The 3dσ level of OH⁸⁺ at R = 3 bohr

An electron in ℝ³ has H = −½Δ − 8/r_A − 1/r_B in atomic units, with A and B fixed 3 apart. In ξ = (r_A+r_B)/3 and η = (r_B−r_A)/3, 3dσ has axial angular momentum m = 0, no node in ξ and 2 nodes in η. We enclose the 3dσ eigenvalue E.

Bounds are rounded outwards (lower ones down, upper ones up). Gaps and percentages come from the printed numbers, unless stated otherwise.

At R = 0 the level is the 3d state of charge 9, at −9/2. 1sσ, 2pσ and 3dσ never cross, so at large R they end at −32 (n = 1 on A), −8 (n = 2 on A) and −32/9 (n = 3 on A), 3dσ with parabolic numbers n₁ = 0, n₂ = 2. The multipole series −32/9 − 1/R − 9/(8R²) − 9/(8R³) estimates −4.056, without proof.

With E = −(2/9)p², 2r_Ar_B(H−E) splits into
X = −∂(ξ²−1)∂ + p²(ξ²−1) − 27ξ on ξ > 1 and Y = −∂(1−η²)∂ + p²(1−η²) − 21η on |η| < 1.
Let α be X's lowest eigenvalue, and β Y's third. Both grow with p, and they cancel at the p of 3dσ. So any p and λ with α ≥ λ ≥ −β prove E ≥ −(2/9)p², and the reverse inequalities prove the reverse.

For a lower bound take p = 4.3 and λ = −20.88, and put ν = 27/2p = 135/43 and x = 8.6(ξ−1). Expand in Laguerre functions, f = e^(−x/2) Σ cₖLₖ(x). X is the diagonal 17.2(k+1/2) − ν(ν−1) − 27, plus D†D with D = x d/dx + x/2 − 92/43. D†D is a sum of squares that link neighbouring k. Dropping the squares that reach k ≥ 2 can only lower X + 20.88. It leaves a diagonal tail ≥ 30.1 and this form, exact in the proof and rounded here:
−4.237c₀² + 12.96c₁² + (2.140c₀ + c₁)².
Gaussian elimination, here and below on the exact form, gives the pivots 0.340 (c₀), 0.518 (c₁). Each negative one counts an eigenvalue under λ, and with no negative pivot, α ≥ −20.88.

On series Σ (2l+1)uₗPₗ(η) of Legendre polynomials, Y − 20.88 has the form Σ [(2l+1)(l²+l−41.88)uₗ² + 21(l+1)(uₗ−uₗ₊₁)² + 18.49(l+1)(l+2)(uₗ−uₗ₊₂)²/(2l+3)]. Dropping the squares that reach l ≥ 10 leaves a tail ≥ 68.12 and this symmetric 10×10 band matrix:
l | diagonal | to l+1 | to l+2 | pivot
0 | −8.553 | −21 | −12.33 | −8.55
1 | −34.45 | −42 | −22.19 | 17.1
2 | −30.38 | −63 | −31.70 | −20.7
3 | 1.117 | −84 | −41.09 | 268
4 | 74.20 | −105 | −50.43 | 118
5 | 201.1 | −126 | −59.74 | 111
6 | 394.0 | −147 | −69.03 | 117
7 | 664.8 | −168 | −78.31 | 148
8 | 938.1 | −189 | – | 253
9 | 1182 | – | – | 649
With 2 negative pivots, β ≥ 20.88 and E ≥ −(2/9)(4.3)² ≥ −4.109.

For an upper bound keep every square, but set the coefficients with k ≥ 2 or l ≥ 10 to zero, which can only raise α and β. At p = 4.28, λ = −20.8 and ν = 675/214, X + 20.8 gives
−4.435c₀² + 12.69c₁² + (2.154c₀ + c₁)² + (1.154c₁)²,
which is about −1.4 at (c₀, c₁) = (5, −1), so α < −20.8. Y − 20.8 gives Σ [(2l+1)(l²+l−41.8)uₗ² + 21(l+1)(uₗ−uₗ₊₁)² + 18.3184(l+1)(l+2)(uₗ−uₗ₊₂)²/(2l+3)]:
l | diagonal | to l+1 | to l+2 | pivot
0 | −8.588 | −21 | −12.21 | −8.59
1 | −34.42 | −42 | −21.98 | 16.9
2 | −30.38 | −63 | −31.40 | −21.7
3 | 1.090 | −84 | −40.71 | 258
4 | 74.16 | −105 | −49.96 | 116
5 | 201.1 | −126 | −59.18 | 108
6 | 393.9 | −147 | −68.39 | 108
7 | 664.8 | −168 | −77.58 | 98.9
8 | 1026 | −189 | – | −55.1
9 | 1488 | – | – | 4947
With 3 negative pivots, β < 20.8 and E < −4.070.

Keeping N Laguerre and L Legendre terms, and tuning p, gives these bounds on E. The spreads are the distances between the two bounds on α, and on β, at the true p.
N | L | α spread | β spread | lower | upper | gap/(−E) | time
0 | 0 | – | – | −97.0 | none | – | 5 ms
2 | 4 | 0.03 | 20 | −19.0 | −3.2 | 386% | 7 ms
2 | 6 | 0.03 | 4 | −4.60 | −3.83 | 19% | 7 ms
2 | 8 | 0.03 | 0.6 | −4.23 | −4.07 | 3.9% | 6 ms
2 | 10 | 0.03 | 0.01 | −4.1024 | −4.0942 | 0.20% | 7 ms
3 | 12 | 2×10⁻⁶ | 7×10⁻⁵ | −4.095138 | −4.095123 | 0.00037% | 8 ms
3 | 14 | 2×10⁻⁶ | 1×10⁻⁷ | −4.09512500 | −4.09512457 | 1.1×10⁻⁵% | 8 ms
4 | 14 | 4×10⁻⁹ | 1×10⁻⁷ | −4.095124673 | −4.095124641 | 7.8×10⁻⁷% | 7 ms
The first row, with no squares, solves 2p + 13.5/p − 182.25/p² = 42. With long cuts but one whole group of squares omitted, the bound is −22.2 without p²(1−η²) (442% too low), −10.6 without 21(1−η) (159% too low) and −4.82 without D†D (18% too low). The estimate −4.056 was 0.96% too high.

Uncertified, the eigenfunctions of X and Y for 3dσ have ⟨ξ⟩ = 1.154, ⟨ξ²⟩ = 1.355, ⟨η⟩ = 0.210 and ⟨η²⟩ = 0.271. So ⟨1/r_A⟩ = (2/3)(1.154 + 0.210)/(1.355 − 0.271) = 0.839, ⟨1/r_B⟩ = (2/3)(1.154 − 0.210)/(1.355 − 0.271) = 0.581. Their unrounded values give ⟨−½Δ⟩ = 3.19 and, by the virial theorem, dE/dR = 0.30.

Going through the united atom's n = 3 shell, cuts that reach a gap of 0.01% before rounding give:
level | ξ, η nodes | p | N | L | E
3sσ | 2, 0 | 4.1 | 4 | 9 | [−3.7968, −3.7966]
3pσ | 1, 1 | 4.2 | 3 | 10 | [−3.8722, −3.8718]
3pπ | 1, 0 | 4.2 | 3 | 9 | [−3.8280, −3.8277]
3dσ | 0, 2 | 4.3 | 3 | 11 | [−4.0954, −4.0951]
3dπ | 0, 1 | 4.2 | 3 | 10 | [−3.9401, −3.9399]
3dδ | 0, 0 | 4.2 | 2 | 8 | [−3.8711, −3.8707]
This proves 3dσ < 3dπ < 3pσ < 3dδ < 3pπ < 3sσ.